Stability against breakup of a biexciton with hole masses 3 and 1.5 and electron masses 1.5 and 1

Four point charges move in continuous three-dimensional space, with H = Σ pᵢ²/2mᵢ + Σᵢ<ⱼ qᵢqⱼ/rᵢⱼ and ħ = 1. Particles 1 to 4 have charges +1, +1, −1, −1 and masses 3, 1.5, 1.5, 1. E is the bottom of the spectrum, at zero total momentum. Labels such as 13 name groups of particles. Is there a bound state, and by how much?

All bounds are rounded outwards (lower ones down, upper ones up), with T and the required −V rounded up. Percentages come from the printed numbers and, except the first trial function's, are rounded down.

By the HVZ theorem the continuum starts at the lowest breakup into two fragments. A trial energy proves binding only against lower bounds on those. A fragment with no attraction counts as 0, and a pair with attraction −g/r and ν = 1/mᵢ + 1/mⱼ has −g²/(2ν). Triples are bounded below by a verified local energy (Barta) or by their pairs. Upper bounds come from Gaussians or from their own breakups. Rounded outwards:
13: g = 1, ν = 1, energy −0.5
14: g = 1, ν = 4/3, energy −0.375
23: g = 1, ν = 4/3, energy −0.375
24: g = 1, ν = 5/3, energy −0.3
123: [−0.50092, −0.50000], not shown to be below its pair 13
124: [−0.37725, −0.37521], at least 0.056% below its pair 14
134: [−0.50085, −0.50000], not shown to be below its pair 13
234: [−0.37618, −0.37500], not shown to be below its pair 23

The breakups are:
fragments | their charges | energy
13 + 24 | 0, 0 | −0.8
14 + 23 | 0, 0 | −0.75
134 + 2 | −1, +1 | [−0.50085, −0.50000]
123 + 4 | +1, −1 | [−0.50092, −0.50000]
124 + 3 | +1, −1 | [−0.37725, −0.37521]
234 + 1 | −1, +1 | [−0.37618, −0.37500]
12 + 34 | +2, −2 | 0
The lowest is 13 + 24.

A first trial function is exp(−Σ aᵢⱼrᵢⱼ²), with a₁₃ = 0.28, a₁₄ = 0.0011, a₂₃ = 0.0011, a₂₄ = 0.10 and the rest zero. Its kinetic energy is (3/2)Σaν ≈ (3/2)(0.28 × 1 + 0.0011 × 4/3 + 0.0011 × 4/3 + 0.10 × 5/3) ≈ 0.674. Each ⟨1/r⟩ is √(8/(πΩ)), where Ω is the pair's resistance in a network of conductances aᵢⱼ: Ω₁₂ = 457.9, Ω₁₃ = 3.564, Ω₁₄ = 457.9, Ω₂₃ = 457.9, Ω₂₄ = 9.945, Ω₃₄ = 457.9. The potential energy is 0.07457 − 0.8453 − 0.07457 − 0.07457 − 0.5060 + 0.07457 ≈ −1.351. The total, about −0.677, is 15% short of −0.80000.

Sums of such Gaussians, with every aᵢⱼ locally optimized as a random search adds terms, under a growing cap on their widths, give in ball arithmetic the upper bounds U. Margins are relative, and rounded down.
Gaussians | U | margin below −0.80000 | seconds
1 | −0.674 | −15.8% | 0.04
3 | −0.771 | −3.63% | 0.1
8 | −0.794 | −0.750% | 0.5
20 | −0.79906 | −0.118% | 1.1
60 | −0.80801 | 1.00% | 2.2
200 | −0.80885 | 1.10% | 8.5
With one Gaussian, this search didn't improve on the function above.

U first passes −0.80000 with 60 Gaussians. The system is bound, by at least 0.00885. A separate splitting of H into triples gives E ≥ −0.9080, so the binding energy is at most 0.108.

In the last trial state (⟨1/r⟩ is rounded so as to raise the energy, and ⟨r⟩ is uncertified):
pairs | qᵢqⱼ | ⟨1/r⟩ | ⟨r⟩ | ⟨r⟩ of the pair alone
12 | +1 | 0.31318 | 4.53 | –
13 | −1 | 0.86498 | 1.87 | 1.50
14 | −1 | 0.41406 | 4.27 | 2.00
23 | −1 | 0.41297 | 4.25 | 2.00
24 | −1 | 0.54393 | 2.76 | 2.50
34 | +1 | 0.30508 | 4.69 | –
Its potential energy is thus V ≤ −1.6176, and its kinetic energy is found to be T ≤ 0.46657/m₁ + 0.21651/m₂ + 0.44983/m₃ + 0.20912/m₄. For other masses the same state, best dilated, gives E ≤ −V²/(4T). That proves binding if it's below each breakup whose fragments don't have opposite charges, since a 1/r tail binds any that do. For example:
change | T | E ≤ | those breakups ≥ | verdict
m₁ × 0.8 | 0.84776 | −0.7716 | −0.7616 (13 + 24) | bound
m₁ × 1.25 | 0.77777 | −0.8410 | −0.8358 (13 + 24) | bound
m₂ × 0.8 | 0.84496 | −0.7741 | −0.7728 (13 + 24) | bound
m₂ × 1.25 | 0.78001 | −0.8386 | −0.8261 (13 + 24) | bound
m₃ × 0.8 | 0.88385 | −0.7401 | −0.7286 (13 + 24) | bound
m₃ × 1.25 | 0.74890 | −0.8734 | −0.8770 (13 + 24) | undecided
m₄ × 0.8 | 0.86115 | −0.7596 | −0.7609 (13 + 24) | undecided
m₄ × 1.25 | 0.76705 | −0.8528 | −0.8410 (13 + 24) | bound
At the original masses it's enough that −V ≥ 1.6089 > √(4 × 0.80887 × 0.80000). The repulsions add up to at most 0.6183 and can only raise thresholds, so they could all be 1.4% stronger.

Suppose that only one level of the trial state's symmetry lay below ρ = −0.80000, which isn't proved. With the state's variance of 0.0299 and ρ − U ≥ 0.00885, Temple's inequality would give E ≥ −0.808859 − 0.0299/0.00885 ≥ −4.19, no better than −0.9080. A further calculation, which weights the residual by the inverse kinetic energy (Lehmann and Goerisch), would give −0.81848. Without the hypothesis, this shows only that some level lies between that value and ρ.